A correlation in the Ising antiferromagnet in a field on the dice lattice

The infinite dice lattice has sites A, B and C in each cell (x,y). The bonds are A–B, A–B(−1,0), A–B(0,−1), B–C, B–C(−1,0), B–C(0,−1) and their translates, where a bare letter means cell 0. Each site has a spin + or −, and δᵢⱼ is 1 for equal spins and 0 otherwise, while uᵢ is 1 for + and 0 for −. The Boltzmann weight has a factor (1/2)^δᵢⱼ for each bond and (4/3)^uᵢ for each site. Up to a shift of the energy's zero, that is H = −ΣJσᵢσⱼ − hΣσᵢ with βJ = −0.347 and βh = 0.144. Bound ⟨δᵢⱼ⟩ on sites A and B(0,−1), averaged over the lattice's symmetries, in any periodic Gibbs state.

Bounds are rounded outwards (lower ones down, upper ones up), and the gaps between them come from the printed numbers.

Averaging over lattice symmetries keeps a state Gibbs. In a Gibbs state any finite set of free sites has Boltzmann probabilities given its boundary (the Dobrushin–Lanford–Ruelle equations), but the boundary's distribution is unknown. So any quantity's average lies between its least and greatest conditional mean, and terms that average to zero by symmetry may be added to it first. The tables give these conditional means, with one boundary state for each distinct row of means, and in each ⟨X⟩ is the wanted average.

Let site 0 = A be free, with the boundary 1 = B, 2 = B(−1,0), 3 = B(0,−1). Take X = (δ₀₁ + δ₀₂ + δ₀₃)/3.
boundary | odds +:− | X
+++ | 1:6 | 1/7
++− | 2:3 | 7/15
+−− | 8:3 | 14/33
−−− | 32:3 | 3/35
X is least at −−−, so ⟨X⟩ ≥ 3/35. X is greatest at ++−, so ⟨X⟩ ≤ 7/15.

Let sites 0 = B(−1,0) and 1 = A be free, with the boundary 2 = A(−1,0), 3 = A(−1,1), 4 = C(−1,0), 5 = C(−2,0), 6 = C(−1,−1), 7 = B, 8 = B(0,−1). Take X = δ₀₁, Y = (δ₁₇ + δ₁₈)/2, V = u₁ and W = (u₂ + u₃ + u₄ + u₅ + u₆)/5. By symmetry ⟨X⟩ = ⟨Y⟩ and ⟨V⟩ = ⟨W⟩.
boundary | odds ++:+−:−+:−− | X | Y | V | W | X + (4/5)(X − Y) − (1/6)(V − W) | X − (2/3)(X − Y) − (1/50)(V − W)
+++++++ | 1:6:48:72 | 73/127 | 49/127 | 49/127 | 1 | 0.828 | 1464/3175
++++++− | 2:3:96:36 | 38/137 | 1/2 | 98/137 | 1 | 0.147 | 0.431
+++++−− | 8:3:384:36 | 44/431 | 39/431 | 392/431 | 1 | 109/862 | 0.096
++++−++ | 1:6:12:18 | 19/37 | 13/37 | 13/37 | 4/5 | 0.718 | 0.414
++++−+− | 2:3:24:9 | 11/38 | 1/2 | 13/19 | 4/5 | 0.140 | 0.432
++++−−− | 8:3:96:9 | 17/116 | 3/29 | 26/29 | 4/5 | 0.165 | 0.116
+++−−++ | 2:12:6:9 | 11/29 | 8/29 | 8/29 | 3/5 | 0.516 | 0.317
+++−−+− | 8:12:24:9 | 17/53 | 1/2 | 32/53 | 3/5 | 0.177 | 0.440
+++−−−− | 32:12:96:9 | 41/149 | 21/149 | 128/149 | 3/5 | 0.339 | 0.181
++−−−++ | 8:48:6:9 | 17/71 | 14/71 | 14/71 | 2/5 | 0.307 | 0.215
++−−−+− | 32:48:24:9 | 41/113 | 1/2 | 56/113 | 2/5 | 0.237 | 0.452
++−−−−− | 128:48:96:9 | 137/281 | 57/281 | 224/281 | 2/5 | 0.649 | 0.290
+−−−−++ | 32:192:6:9 | 41/239 | 38/239 | 38/239 | 1/5 | 0.188 | 0.164
+−−−−+− | 128:192:24:9 | 137/353 | 1/2 | 152/353 | 1/5 | 0.260 | 0.458
+−−−−−− | 512:192:96:9 | 521/809 | 201/809 | 608/809 | 1/5 | 0.869 | 0.369
−−−−−++ | 128:768:6:9 | 137/911 | 134/911 | 134/911 | 0 | 0.129 | 0.145
−−−−−+− | 512:768:24:9 | 0.3968 | 1/2 | 0.4082 | 0 | 0.246 | 0.457
−−−−−−− | 2048:768:96:9 | 0.704 | 0.266 | 0.734 | 0 | 0.932 | 0.397
X + (4/5)(X − Y) − (1/6)(V − W) is least at +++++−−, so ⟨X⟩ ≥ 109/862. X − (2/3)(X − Y) − (1/50)(V − W) is greatest at +++++++, so ⟨X⟩ ≤ 1464/3175.

Using every such identity gives a linear program for the boundary states' probabilities. Each row below adds one set of free sites, which replaces any that it contains. Gaps are relative to |⟨δᵢⱼ⟩ − 1/2|, the distance from random states, which is 0.270 at the Monte Carlo estimate ⟨δᵢⱼ⟩ ≈ 0.230.
region added | unknowns | ⟨δᵢⱼ⟩ ≥ | ⟨δᵢⱼ⟩ ≤ | gap | time
each single site | 17 | 0.099 | 0.460 | 134% | <0.01 s
B(−1,0), A | 72 | 0.165 | 0.384 | 81% | 0.02 s
C(−1,−1), B(−1,0), A | 72 | 0.178 | 0.356 | 66% | 0.02 s
C(−2,0), B(−1,0), A | 148 | 0.178 | 0.318 | 52% | 0.05 s
B(0,−1), C(0,−1), A(1,−1), A | 148 | 0.178 | 0.316 | 51% | 0.06 s
C(−1,−1), B(0,−1), C(0,−1), A(1,−1), A | 72 | 0.178 | 0.309 | 49% | 0.04 s
C(0,−1), C(−1,0), A, B, A(1,0), A(0,1) | 72 | 0.178 | 0.309 | 49% | 0.07 s
C(0,−1), C(−1,0), A, B, C, A(1,0), A(0,1) | 13 | 0.178 | 0.309 | 49% | 0.01 s
C(0,−1), B(−1,0), C(−1,0), A, B, C, A(1,0), A(0,1) | 272 | 0.206 | 0.261 | 20% | 2 s
B(0,−1), C(0,−1), A(1,−1), C(−1,0), A, B, C, A(1,0), A(0,1) | 512 | 0.211 | 0.253 | 16% | 13 s

In row 8, the range is [0.134, 0.368] from one region and its own symmetries alone, [0.157, 0.325] with identities between single sites and [0.178, 0.309] with those between pairs. With the weight (1/2)^(δᵢⱼ) changed to w^(δᵢⱼ), row 8 gives [0.006, 0.275] at w = 1/5, [0.034, 0.305] at w = 1/3, [0.359, 0.407] at w = 2/3 and [0.442, 0.451] at w = 4/5.